The vorticity at which a superconducting disc nucleates in a non-uniform field

The linearized Ginzburg–Landau operator H = (−i∇ − A)² + 4r² acts on the continuum disc r < 1, with ∂ψ/∂r = 0 at r = 1. The field is B = 10 − 16r², plus a line of 0.5 flux quanta at the centre, where ψ vanishes, so A_φ = 0.5/r + 5r − 4r³. Which angular factor e^(imφ) has the lowest level E, and what is E?

Bounds, including those on the potential, are rounded outwards (lower ones down, upper ones up). Gaps come from the printed numbers.

The enclosed flux is Φ = 0.5 + 5r² − 4r⁴ quanta, and sector m has the potential (m − Φ)²/r² + 4r². Since 0.5 ≤ Φ ≤ 2.0625, any m < 0 or m > 3 has a higher potential everywhere than the nearer of those two, and can't be lowest. Put x = r² and write the radial function as r^|m − 0.5| f(x). For f > 0 obeying the boundary conditions, a sector's lowest level lies within the range of Hf/f (Barta). When its numerator and denominator are expanded in x^j(1 − x)^(n − j), with n the larger degree, Hf/f is a weighted mean of the ratios of their coefficients. Numerical solutions suggest separating the sectors at 4.2.

The potential alone exceeds 6.2 for m = 0.

m = 1: Hf = −4x f″ − 6f′ − (5 − 33x + 40x² − 16x³)f, with f′(1) = −(1/4)f(1).
  f = 23 − 33x + 50x² − 51x³ + 35x⁴ − 15x⁵ + 3x⁶, f′ = −33 + 100x − 153x² + 140x³ − 75x⁴ + 18x⁵,
  Hf/f = (83 − 76x − 117x² + 1073x³ − 2736x⁴ + 3602x⁵ − 2726x⁶ + 1259x⁷ − 360x⁸ + 48x⁹)/(23 − 33x + 50x² − 51x³ + 35x⁴ − 15x⁵ + 3x⁶).
The ratios are 83/23 ≈ 3.609, 671/174 ≈ 3.856, 2263/614 ≈ 3.686, 5098/1307 ≈ 3.901, 7447/1829 ≈ 4.072, 7060/1733 ≈ 4.074, 4403/1107 ≈ 3.977, 1831/458 ≈ 3.998, 466/111 ≈ 4.198, 50/12 ≈ 4.167, all below 4.2.

m = 2: Hf = −4x f″ − 10f′ − (15 − 41x + 40x² − 16x³)f, with f′(1) = −(3/4)f(1).
  f = 69 − 133x + 190x² − 207x³ + 170x⁴ − 99x⁵ + 36x⁶ − 6x⁷, f′ = −133 + 380x − 621x² + 680x³ − 495x⁴ + 216x⁵ − 42x⁶,
  Hf/f = (295 − 496x + 115x² + 2359x³ − 7895x⁴ + 13295x⁵ − 13283x⁶ + 8246x⁷ − 3270x⁸ + 816x⁹ − 96x¹⁰)/(69 − 133x + 190x² − 207x³ + 170x⁴ − 99x⁵ + 36x⁶ − 6x⁷).
The ratios are 295/69 ≈ 4.28, 2454/557 ≈ 4.41, 8926/2098 ≈ 4.25, 20823/4805 ≈ 4.33, 32124/7359 ≈ 4.37, 33748/7844 ≈ 4.30, 24836/5878 ≈ 4.23, 12905/3051 ≈ 4.23, 4473/1048 ≈ 4.27, 906/215 ≈ 4.21, 86/20 ≈ 4.30, all above 4.2.

m = 3: Hf = −4x f″ − 14f′ − (25 − 49x + 40x² − 16x³)f, with f′(1) = −(5/4)f(1).
  f = 22 − 46x + 50x² − 29x³ + 7x⁴, f′ = −46 + 100x − 87x² + 28x³,
  Hf/f = (94 + 428x − 2470x² + 4639x³ − 4332x⁴ + 2303x⁵ − 744x⁶ + 112x⁷)/(22 − 46x + 50x² − 29x³ + 7x⁴).
The ratios are 94/22 ≈ 4.27, 1086/108 ≈ 10.06, 2072/236 ≈ 8.78, 1999/301 ≈ 6.64, 1374/241 ≈ 5.70, 835/119 ≈ 7.02, 298/33 ≈ 9.03, 30/4 ≈ 7.50, all above 4.2.

So the ground state has m = 1. Polynomials fitted to flatten Hf/f about the numerical energies, checked exactly, for it and for m = 2, which lies about 0.327 higher:
degree | E ≥ | E ≤ | m = 2 level ≥ | ≤ | E's gap/splitting | seconds
3 | 2.4 | 5.0 | 1.4 | 6.1 | 8.0 | 0.01
4 | 3.62 | 4.22 | 3.6 | 4.9 | 1.8 | 0.02
6 | 3.940 | 3.972 | 4.254 | 4.311 | 0.098 | 0.02
8 | 3.95587 | 3.95678 | 4.2820 | 4.2837 | 0.0028 | 0.03
11 | 3.9563252 | 3.9563279 | 4.2828832 | 4.2828880 | 8.3e-6 | 0.05

The candidate sectors' lowest levels are about 9.605 (m = 0), 3.956 (m = 1), 4.283 (m = 2) and 7.513 (m = 3).

The lowest sector as B is scaled, with the flux line fixed:
factor | m | lower | upper
0.3 | 1 | 3.0099 | 3.0100
0.55 | 1 | 2.9871 | 2.9872
0.85 | 1 | 3.4902 | 3.4903
1 | 1 | 3.9563 | 3.9564
1.1 | 2 | 4.1948 | 4.1949
So E is lower at factor 0.55 than at 0.3, although the field is stronger.